A moment bootstrap for the Hubbard model on the square lattice with diagonal bonds at n = 1

Spin-½ electrons move on an infinite two-dimensional lattice. The bond vectors, in the lattice basis, are of two types:
  α (sides): (1,0), (0,1), with t = 1
  β (diagonals): (1,1), (1,−1), with t = −0.5
Each site has eight bonds.

  H = −Σ_bonds t T_ij + Σ_sites U d_i,

with T_ij = Σ_σ (c†_iσ c_jσ + h.c.), n_i = n_i↑ + n_i↓ and d_i = n_i↑ n_i↓. Here U = 4. There is n = 1 electron per site, and e is the ground-state energy per site. Which families of operators raise the lower bound on e most?

Bounds on e are rounded outwards (lower ones down, upper ones up). Gaps and percentages come from the rounded bounds.

For any operators O_a, the matrix ⟨O_a† O_b⟩ is positive semidefinite. The expectation values (moments) of a ground state averaged over the symmetries of H obey this. So the least energy of all symmetric moments that do, and that have the given density, is a lower bound, which a sum of squares certifies. Sites are named by position, so 10 is the site at (1,0). The equation of motion
  [c↑(11), H] = 0.5 [c↑(00) + c↑(02) + c↑(20) + c↑(22)] − [c↑(01) + c↑(10) + c↑(12) + c↑(21)] + 4 n↓(11) c↑(11)
suggests which O to try.

Positive density matrices on single bonds, kept throughout, give e ≥ −5.0828. At that optimum the amplitudes g = ⟨c†_i↑ c_j↑⟩ around a site have Σg² = 8 × 0.4932² ≈ 1.946, above Pauli's limit ⟨n↑⟩(1 − ⟨n↑⟩) = 0.500 × 0.500 ≈ 0.250. Operators are taken from windows: those of radius 0 and 1, counted in bonds, around the sites 00 01 02 10 11 hold 5 and 19 sites. Taking as O every c_i and c†_i in the largest window gives −1.7256. That optimum has Σg² = 4 × 0.2050² + 4 × 0.0434² ≈ 0.176. The site is empty, spin up, spin down or doubly occupied with probabilities 0.022, 0.478, 0.478 and 0.022, for which Cauchy–Schwarz allows 0.478(√0.022 + √0.022)² ≈ 0.042, so no state has these moments. Adding b_iσ = (2n_i,−σ − 1)c_iσ gives −1.1553.

Upper bounds come from trial states. Uncorrelated sites, filled at random so as to minimize just the on-site terms, have energy 0. A Hartree–Fock state in a doubled cell (local spins up to 0.35, hardly any net spin) gives e ≤ −0.7969. Separate strips holding 3/4 of the bonds, in matrix-product states of bond dimension 120, give e ≤ −0.7562. A gap is the distance from a lower bound to −0.7969, relative to the energy 0.7969 gained over the uncorrelated sites.

Each round now tries every remaining family and keeps the best. One-site operators fill the window of radius 1, and the others that of radius 0, which has 8 bonds. Here a pair i, j is a bond; a triple i, j, k is any three connected sites; l is two bonds from i; ñ_i = n_i − 1; S is the spin. Adjoints and all spin components are included. The 4-site ρ is the density matrix of the sites 00 01 10 11. A ground state also has ⟨[H, O]⟩ = 0, which is tried for number-conserving O of low degree whose equation needs no new moments. Each entry is the rise of the rounded lower bound, in percent of the distance 0.3584 from −1.1553 to the upper bound, and 0 stands for anything under 0.05.
family | new moments at first | round 1 | round 2 | round 3 | round 4 | round 5 | round 6
{n_i, n_i², S_i, c†_i c_j} | 132 | 0 | 0 | 0 | 0 | 0 | 0
{c_i c_i, c_i c_j} | 53 | 0 | 0 | 0 | 0 | 0 | 0
ñ_i c_j | 103 | 3.3 | 1.2 | 0.6 | kept | kept | kept
S_i c_j | 119 | 15.3 | kept | kept | kept | kept | kept
c†_i c_j c_j | 108 | 0.6 | 0.5 | 0.4 | 0.9 | kept | kept
S_i S_j | 20 | 0 | 0 | 0 | 0 | 0 | 0
S_i b_j | 119 | 5.6 | 4.5 | kept | kept | kept | kept
ñ_i ñ_j c_k | 570 | 0 | 0 | 0 | 0.1 | 0.1 | 0.1
c_i c_l | 6 | 0 | 0 | 0 | 0 | 0 | 0
S_i c_l | 68 | 0 | 0.4 | 0.3 | 0.3 | 0.3 | 0.3
4-site ρ | 157 | 0 | 0.1 | 0.3 | 0.2 | 0.2 | 0.1
⟨[H, O]⟩ = 0 | 0 | no equations | no equations | no equations | no equations | 0.4 | kept
Once ñ_i c_j is in, the gain from c†_i c_j c_j grows from 0.4% to 0.9%.

In the ladder each row adds to those above it. The last columns are some uncertified means at one optimum. Sums and limits use their unrounded values.
added | moments | largest matrix | seconds for this solve alone | lower bound | gap | d_i | T_ij on α | T_ij on β | S_i·S_j on α | S_i·S_j on β | Σg² | its Cauchy–Schwarz limit
bonds only | 18 | 4 | <0.1 | −5.0828 | 538% | 0.209 | 1.973 | −1.973 | −0.437 | −0.437 | 1.946 | 0.243
c_i | 29 | 19 | <0.1 | −1.7256 | 117% | 0.022 | 0.820 | −0.174 | −0.717 | −0.316 | 0.176 | 0.042
b_i | 51 | 38 | <0.1 | −1.1553 | 45% | 0.105 | 0.677 | −0.221 | −0.398 | −0.223 | 0.127 | 0.166
S_i c_j | 170 | 54 | 0.1 | −1.1006 | 38% | 0.125 | 0.714 | −0.174 | −0.139 | 0.011 | 0.135 | 0.188
S_i b_j | 337 | 70 | 0.3 | −1.0846 | 36% | 0.131 | 0.715 | −0.179 | −0.140 | 0.018 | 0.136 | 0.194
ñ_i c_j | 511 | 86 | 0.6 | −1.0823 | 36% | 0.132 | 0.715 | −0.179 | −0.138 | 0.017 | 0.136 | 0.194
c†_i c_j c_j | 717 | 102 | 0.7 | −1.0791 | 35% | 0.131 | 0.713 | −0.180 | −0.136 | 0.019 | 0.135 | 0.194
⟨[H, O]⟩ = 0 | 717 | 102 | 1 | −1.0778 | 35% | 0.133 | 0.718 | −0.176 | −0.135 | 0.019 | 0.136 | 0.196
S_i c_l | 812 | 106 | 1 | −1.0766 | 35% | 0.134 | 0.719 | −0.174 | −0.132 | 0.018 | 0.137 | 0.196
all the others at once | 1746 | 133 | 6 | −1.0757 | 35% | 0.134 | 0.719 | −0.173 | −0.131 | 0.018 | 0.137 | 0.196
A spin with eight neighbours has Σ_j S_i·S_j ≥ −2.5. In the row 'b_i', a site holds a spin with probability 0.790, which allows −1.975, yet the sum is −2.484. The later rows respect this to 0.01.

From the bound −1.0766 after round 6, leaving out c_i costs 0.3522; b_i costs 0.2622; S_i c_j costs 0.0464; S_i b_j costs 0.0096; ñ_i c_j costs 0.0052; c†_i c_j c_j costs 0.0047; ⟨[H, O]⟩ = 0 costs 0.0015; S_i c_l costs 0.0012.

The gap 0.2788 of the best bound splits among the terms of H by the difference of their uncertified means:
term | coefficient per site | mean in the bound | in the best trial state | part of the gap
d_i | 4 | 0.134 | 0.131 | −0.012
T_ij on α bonds | −2 | 0.719 | 0.660 | 0.118
T_ij on β bonds | 1 | −0.173 | 0.000 | 0.173

Result: −1.0757 ≤ e ≤ −0.7969, a gap of 35%.